Two bosons and an impurity in a one-dimensional trap

Two identical bosons A of mass 3 and an atom B of mass 2 move on a continuous line, each in a harmonic trap with ħ = ω = 1. Pairs repel by gδ(x − x′), with g(AA) = 2 and g(AB) = 1. E is the lowest level of even parity of the internal motion, without the centre of mass's ½.

Bounds are rounded outwards (lower ones down, upper ones up). Gaps come from the printed numbers.

In mass-scaled coordinates this is a plane oscillator, where a pair of reduced mass μ makes a δ line of strength γ = g√μ: 2√(3/2) = 2.4495 for AA and 1√(6/5) = 1.0954 for AB. Each ordering fills a wedge of angle φ, with cos²φ = (3/2) × (6/5)/3² = 1/5 (63.435°) for AAB and cos²φ = (6/5) × (6/5)/2² = 9/25 (53.130°) for ABA. Free levels are 1, 3, 3, 5, 5, 5, 7, 7, …, and hard cores on all three pairs give 1 + 180°/63.435° in AAB, so 1 ≤ E ≤ 3.838.

In the free state with (0, 0) quanta along and across AA, √π V = 2.4495 + 2 × 1.0954 ≈ 4.640, so first order estimates 1 + 4.640/√π = 3.618.

Weinstein weakens each line by letting it act on only n Hermite modes. With G their free resolvent, each negative eigenvalue of 1/γ + G(ε) is a level lifted above ε. Take ε = 2.14 and the mode exp(−x²/2), which leaves 1.64 for the motion across. On one line G = Γ(−0.57)/2Γ(−0.07) = 0.12101. Between lines √π G = Σⱼ C(2j, j) 4⁻ʲ cos²ʲφ/(2j + 1 − ε):
AA and AB: −1/1.14 + (1/10)/0.86 + (3/200)/2.86 + (1/400)/4.86 + (7/16000)/6.86 + …, so the whole series gives G = −0.42601
AB and the other AB: −1/1.14 + (9/50)/0.86 + (243/5000)/2.86 + 0.0146/4.86 + 0.00459/6.86 + …, so G = −0.36503.
On AA and the normalized sum of the AB modes (whose coupling to AA gains √2), 1/γ + G = [[0.40825 + 0.12101, −0.60247], [−0.60247, 0.91287 + 0.12101 − 0.36503]], with eigenvalues −0.0074 and 1.21. Of one free level under 2.14, none can stay, so E ≥ 2.14. At 2.19, [[0.572, −0.567], [−0.567, 0.740]] lifts zero of one, too few.

Rayleigh–Ritz with polynomials in each wedge's polar coordinates gives upper bounds. Gaps are relative to the shift from 1, about 1.41.
n | trial functions | lower | upper | gap | time
1 | 6 | 2.14 | 2.45 | 22% | 70 ms
2 | 15 | 2.384 | 2.414 | 2.1% | 80 ms
4 | 45 | 2.4082 | 2.4136 | 0.38% | 90 ms
8 | 91 | 2.4122 | 2.4136 | 0.099% | 0.13 s
16 | 191 | 2.41316 | 2.41357 | 0.029% | 0.25 s
32 | 305 | 2.41344 | 2.41357 | 0.0092% | 0.58 s
So 2.41344 ≤ E ≤ 2.41357. Eight modes give 1.771 without AA (whose trial ⟨V⟩ is 0.248) and 1.638 without AB (whose trial ⟨V⟩ is 0.514).

The same methods enclose the other low levels of this symmetry.
level | free | bounds (lower at n = 8) | all cores hard
second | 3 | [3.703260, 3.703261] | 1 + 180°/53.130° ≈ 4.388 in ABA
third | 3 | [4.2480, 4.2517] | 3 + 180°/63.435° ≈ 5.838 in AAB
fourth | 5 | [5.568257, 5.568259] | 3 + 180°/53.130° ≈ 6.388 in ABA
fifth | 5 | [5.736512, 5.736515] | 1 + 360°/63.435° ≈ 6.675 in AAB
sixth | 5 | [6.1303, 6.1371] | 5 + 180°/63.435° ≈ 7.838 in AAB

Scaling all couplings:
g(AA), g(AB) | lower at n = 16 | upper
0.2, 0.1 | 1.2419222 | 1.2419282
1, 0.5 | 1.91953 | 1.91975
4, 2 | 2.93722 | 2.93761
20, 10 | 3.662038 | 3.662072